Closed-form bounds for [3]rhombene in the Hubbard model

The molecule is C₃₀H₁₄, with the SMILES c1cc2cc3ccc4cc5cccc6cc7ccc8cc(c1)c2c1c3c4c(c56)c7c81. Its 30 carbons, numbered in that order, have one π orbital each, and the 38 bonds are 1–2–…–22, 23–24–25–26–27–28, 29–30, 1–22, 3–23, 5–25, 8–26, 10–28, 14–28, 16–29, 19–30, 21–23, 24–30 and 27–29. The Hamiltonian is H = −t Σ hᵢⱼ + U Σ nᵢ↑nᵢ↓, where hᵢⱼ = Σσ (c†ᵢσ cⱼσ + h.c.) hops along a bond. Here t = 1 and U = 3, so energies are in units of t.

We bracket E₀, the lowest energy of this finite lattice model with 30 π electrons, from the bond graph and its spectrum. Working figures are rounded, while bounds come from interval arithmetic.

Bounds are rounded outwards (lower ones down, upper ones up), and working figures to the nearest. Gaps and percentages come from the printed bounds, and a percentage after “at least” is rounded down.

The graph is bipartite, with the 15 atoms 1, 3, 5, 7, 9, 11, 13, 15, 17, 19, 21, 24, 26, 28 and 29 on one sublattice and 15 on the other, so by Lieb's theorem the ground state has spin 0. Its adjacency matrix A has no zero eigenvalues, and the eigenvalues are ±x, where y = x² solves y¹⁵ − 38y¹⁴ + 641y¹³ − … − 400 = 0. So x = 2.7163, 2.4040, 2.2283, 2.0376, 1.7746, 1.5967, 1.5940, 1.3604, 1.1622, 1.1159, 1 (twice), 0.8451, 0.5389 and 0.1859. Dropping the repulsion gives E₀ ≥ −2Σx ≥ −43.120.

At half filling the repulsion equals 1.5Σ(nᵢ − 1)². Shared equally among each atom's bonds, it leaves 38 dimers, whose lowest states are singlets at w/2 − √(w²/4 + 4), with w the mean of 3/degree over the two ends.

degrees | bonds | w | energy ≥
2 and 2 | 6 | 3/2 | −1.3861
2 and 3 | 16 | 5/4 | −1.4704
3 and 3 | 16 | 1 | −1.5616

These add up to −56.8286, worse than dropping the repulsion. Give each atom all of its repulsion and half of each hop. Its d neighbours act as one orbital with hopping √d/2, so that star's lowest energy is 0.75 − √(0.5625 + d). With 14 of degree 2 and 16 of degree 3, E₀ ≥ −14×0.8508 − 16×1.1375 = −30.1112.

Langer and Mattis's bound splits H − 22.5 by spin, into two copies of Tσ + 0.75Σsᵢ(nᵢσ − ½), where Tσ is one spin's hopping and sᵢ = 2nᵢ,−σ − 1 = ±1 is conserved. With s the diagonal matrix of those signs, each is at least −½tr√(A² + 0.5625 − 0.75(As + sA)). Changing sign on one sublattice reverses only the last term, so by concavity it can be dropped:
E₀ ≥ 22.5 − tr√(A² + 0.5625) ≈ 22.5 − 2(2.8179 + 2.5183 + 2.3511 + 2.1712 + 1.9266 + 1.7641 + 1.7616 + 1.5534 + 1.3832 + 1.3445 + 2×1.2500 + 1.1299 + 0.9235 + 0.7727) = −27.3360, and the certified bound is E₀ ≥ −27.337.

For upper bounds, let the two spins fill the negative levels of −A with opposite staggered potentials ±Δ. At Δ = 0.8, with ω = √(x² + Δ²), each eigenvalue ±x contributes −x²/ω to the hopping energy and Δ/ω to the total staggered moment.

x | eigenvalues | ω | x²/ω | Δ/ω
2.7163 | 2 | 2.8317 | 2.6056 | 0.2825
2.4040 | 2 | 2.5336 | 2.2810 | 0.3158
2.2283 | 2 | 2.3676 | 2.0972 | 0.3379
2.0376 | 2 | 2.1890 | 1.8967 | 0.3655
1.7746 | 2 | 1.9466 | 1.6178 | 0.4110
1.5967 | 2 | 1.7859 | 1.4275 | 0.4480
1.5940 | 2 | 1.7835 | 1.4246 | 0.4486
1.3604 | 2 | 1.5782 | 1.1727 | 0.5069
1.1622 | 2 | 1.4109 | 0.9573 | 0.5670
1.1159 | 2 | 1.3730 | 0.9069 | 0.5827
1.0000 | 4 | 1.2806 | 0.7809 | 0.6247
0.8451 | 2 | 1.1637 | 0.6137 | 0.6875
0.5389 | 2 | 0.9646 | 0.3011 | 0.8294
0.1859 | 2 | 0.8213 | 0.0421 | 0.9741

The hopping energy is −37.8120, and the moment per atom is m = 0.53375. Each atom's double occupancy is (1 − mᵢ²)/4, and uneven moments only lower the total, so this spin-density wave's repulsion is at most 22.5(1 − m²) ≈ 16.0900, and E₀ ≤ −21.721. A self-consistent unrestricted determinant reaches −21.803, with |n↑ − n↓| = 0.63 (4, 9, 15, 20), 0.60 (2, 11, 13, 22), 0.59 (6, 7, 17, 18), 0.57 (1, 12), 0.46 (3, 5, 8, 10, 14, 16, 19, 21, 23, 25, 26, 28, 29, 30) and 0.45 (24, 27) on the atoms in brackets.

The free determinant Φ can also be mixed with Σ(nᵢ↑ − ½)(nᵢ↓ − ½)Φ. Φ's bond orders pᵢⱼ = (sign A)ᵢⱼ are 0.670 (1–2), 0.571 (2–3), 0.549 (3–4), 0.510 (3–23), 0.646 (4–5), 0.487 (5–6), 0.486 (5–25), 0.788 (6–7), 0.548 (23–24), 0.518 (24–25) and 0.567 (25–26) up to symmetry. Before rounding, they have Σp⁴ = 4.5513 over all pairs and Σp³ = 7.3719 over bonds. By Wick's theorem the new state has norm² v = (30 + 2×4.5513)/16 = 2.4439, and lies (43.1198 + 2×7.3719)/(4v) = 5.9192 above Φ. This two-state mixture has about −20.6198 + 2.9596 − √(2.9596² + 9v), and gives E₀ ≤ −23.205.

A product of singlets puts the six-electron ground state on the hexagons {1, 2, 3, 21, 22, 23}, {10, 11, 12, 13, 14, 28} and {24, 25, 26, 27, 29, 30} (at most −4.4333 each) and the two-electron one on 4–5, 6–7, 8–9, 15–16, 17–18 and 19–20 (1.5 − √6.25 = −1.0000 each). The other 14 bonds average to zero, so E₀ ≤ −19.299.

With the two-state mixture, −27.337 ≤ E₀ ≤ −23.205, a gap of 18% of that state's binding energy from separate atoms. A matrix-product state of bond dimension 200 reaches −24.393, so at least 28% of that gap is on the upper side. The ground state is also a trial state at any other U′, with energy E₀ + (U′ − 3)D, where D = Σ⟨nᵢ↑nᵢ↓⟩. Langer and Mattis's bound is −36.552 at U′ = 1 and −18.201 at U′ = 6.5, so (−18.201 + 24.393)/3.5 ≤ D ≤ (−24.393 + 36.552)/2. The mean double occupancy D/30 therefore lies between 0.058 and 0.203.